Order of two Bloch levels at Γ in a rectangular lattice with plane group p2mg

A particle in the infinite continuum has H = −∇² + V, with

V = 1.5 C₁ + C₂
C₁ = sin x sin y
C₂ = cos 2x cos y

The coordinates are the phases bᵢ·r of the cell's reciprocal basis, so ∇² = ∂x² + 1.5∂y², with energies in units of ħ²b₁²/2m. Reciprocal vectors G = (h, j) have integer entries, and |G|² = h² + 1.5j².

At Bloch vector k = (0, 0), sector A is odd under (x, y) → (−x + π, y) and (x + π, −y). Sector B is even under (−x + π, y), and odd under (x + π, −y). Bound their lowest levels, E_A and E_B, and Δ = E_B − E_A.

Bounds are rounded outwards (lower ones down, upper ones up). Percentages and bounds on Δ come from the printed numbers.

Term by term V ≥ −(1.5×1 + 1×1) = −2.5, and subdividing the cell proves V ≥ v = −1.81.

Sector A has symmetrized waves of kinetic energy 1, 2.5, 5.5, …, of which eight are needed.

function | kinetic energy t | mean square
f₁ = cos x | 1 | 1/2
f₂ = cos x cos y | 2.5 | 1/4
f₃ = sin 2x sin y | 5.5 | 1/4
f₄ = cos x cos 2y | 7 | 1/4
f₅ = cos 3x | 9 | 1/2
f₆ = sin 2x sin 2y | 10 | 1/4
f₇ = cos 3x cos y | 10.5 | 1/4
f₈ = cos 3x cos 2y | 15 | 1/4

C₁f₁ = (1/2) f₃
C₂f₁ = (1/2) f₂ + (1/2) f₇
Vf₁ = 0.5 f₂ + 0.75 f₃ + 0.5 f₇
C₁f₂ = (1/4) f₆
C₂f₂ = (1/4) f₁ + (1/4) f₄ + (1/4) f₅ + (1/4) f₈
Vf₂ = 0.25 f₁ + 0.25 f₄ + 0.25 f₅ + 0.375 f₆ + 0.25 f₈

So f₁ has energy θ = 1, and squared couplings (after normalization) w₂ = 0.5²/2 = 0.125, w₃ = 0.75²/2 = 0.28125 and w₇ = 0.5²/2 = 0.125. Orthogonal to f₁ and f₂, H ≥ t + v ≥ 5.5 − 1.81 = 3.69. So E = 0.809 is a lower bound if the Schur complement of H − E on f₁ and f₂ is nonnegative. Each other function lowers that by at most the product of its couplings over t + v − E, which leaves 1/2 × [[a, b], [b, c]], with
a = 0.191 − 0.28125/2.881 − 0.125/7.881 ≥ 0.0775
c = 0.8455 − 0.03125/4.381 − 0.0625/6.381 − 0.0703125/7.381 − 0.03125/12.381 ≥ 0.8165
b = 0.25
As a > 0 and ac ≥ b², E_A ≥ 0.809. From above, f₁ + u f₂ has energy (1 + 0.5 u + 1.25 u²)/(1 + 0.5 u²), and u = −0.32 gives E_A ≤ 0.921.

Sector B starts at t = 1, 1.5, 2.5, …, of which seven are needed.

function | t | mean square
g₁ = sin x | 1 | 1/2
g₂ = sin y | 1.5 | 1/2
g₃ = sin x cos y | 2.5 | 1/4
g₄ = cos 2x sin y | 5.5 | 1/4
g₅ = sin x cos 2y | 7 | 1/4
g₆ = cos 2x sin 2y | 10 | 1/4
g₇ = sin 3x cos y | 10.5 | 1/4

C₁g₁ = (1/2) g₂ − (1/2) g₄
C₂g₁ = −(1/2) g₃ + (1/2) g₇
Vg₁ = 0.75 g₂ − 0.5 g₃ − 0.75 g₄ + 0.5 g₇
C₁g₂ = (1/2) g₁ − (1/2) g₅
C₂g₂ = (1/2) g₆
Vg₂ = 0.75 g₁ − 0.75 g₅ + 0.5 g₆

Here θ = 1, and w₂ = 0.75² = 0.5625, w₃ = 0.5²/2 = 0.125, w₄ = 0.75²/2 = 0.28125 and w₇ = 0.5²/2 = 0.125. Keeping g₁ and g₂, with E = 0.19 below 2.5 − 1.81:
a = 0.81 − 0.125/0.5 − 0.28125/3.5 − 0.125/8.5 ≥ 0.464
c = 1.31 − 0.28125/5 − 0.125/8 ≥ 1.238
b = 0.75
As a > 0 and ac ≥ b², E_B ≥ 0.19. From above, g₁ + u g₂ has energy (1 + 1.5 u + 1.5 u²)/(1 + u²), and u = −0.72 gives E_B ≤ 0.46.

So far −0.731 ≤ Δ ≤ −0.349, which already puts B lower. Now let P project on a sector's n functions of least kinetic energy, listed above or not. Ritz's upper bound ignores the rest. Schur's lower bound keeps the couplings to them, but lowers V to −1.81 among them. Aronszajn's lowers W = V + 1.81 ≥ 0 to WP(PWP)⁻¹PW, and also bounds the second level, which Temple's inequality needs.

sector | n | Ritz (upper) | Schur | Aronszajn | Temple | (upper − best lower)/splitting | time
A | 1 | 1.00 | 0.42 | 0.48 | −2.45 | 105% | 3 ms
A | 3 | 0.863 | 0.846 | 0.846 | 0.780 | 3.4% | 3 ms
A | 7 | 0.85021 | 0.84938 | 0.84939 | 0.84373 | 0.16% | 4 ms
A | 16 | 0.8494888 | 0.8494851 | 0.8494851 | 0.8494261 | 0.00074% | 3 ms
B | 1 | 1.00 | −0.69 | −0.41 | no bound | 283% | 3 ms
B | 3 | 0.420 | 0.329 | 0.336 | 0.129 | 17% | 3 ms
B | 7 | 0.367 | 0.349 | 0.350 | 0.274 | 3.4% | 3 ms
B | 16 | 0.3521119 | 0.3521028 | 0.3521029 | 0.3519664 | 0.0018% | 4 ms

Hence −0.4973859 ≤ Δ ≤ −0.4973732, and B is lower. Among all the levels at this k (uncertified), E_A is band 3 and E_B is band 2.

First-order perturbation theory gives Δ = 0, missing the splitting. Second order gives 1 − 0.125/1.5 − 0.28125/4.5 − 0.125/9.5 ≈ 0.8410 for A, which is provably too low, by about 1.7% of |Δ|. For B it gives 1 − 0.5625/0.5 − 0.125/1.5 − 0.28125/4.5 − 0.125/9.5 ≈ −0.2840, which is provably too low, by about 128% of |Δ|.

Against E_B ≈ 0.35210 (from a more precise calculation), at n = 7 the Ritz value, 0.36677, is 0.01467 too high and the Schur bound, 0.34958, is 0.00252 too low. The omitted part of the state has mean kinetic energy 10.3 and mean potential −0.4 (uncertified), where the bound assumes −1.81. Giving every omitted function the least of their kinetic energies, 10, makes the Schur bound 0.34890, which multiplies its error by 1.3. Using the floor −2.5 instead makes the Schur bound 0.34798, which multiplies its error by 1.6.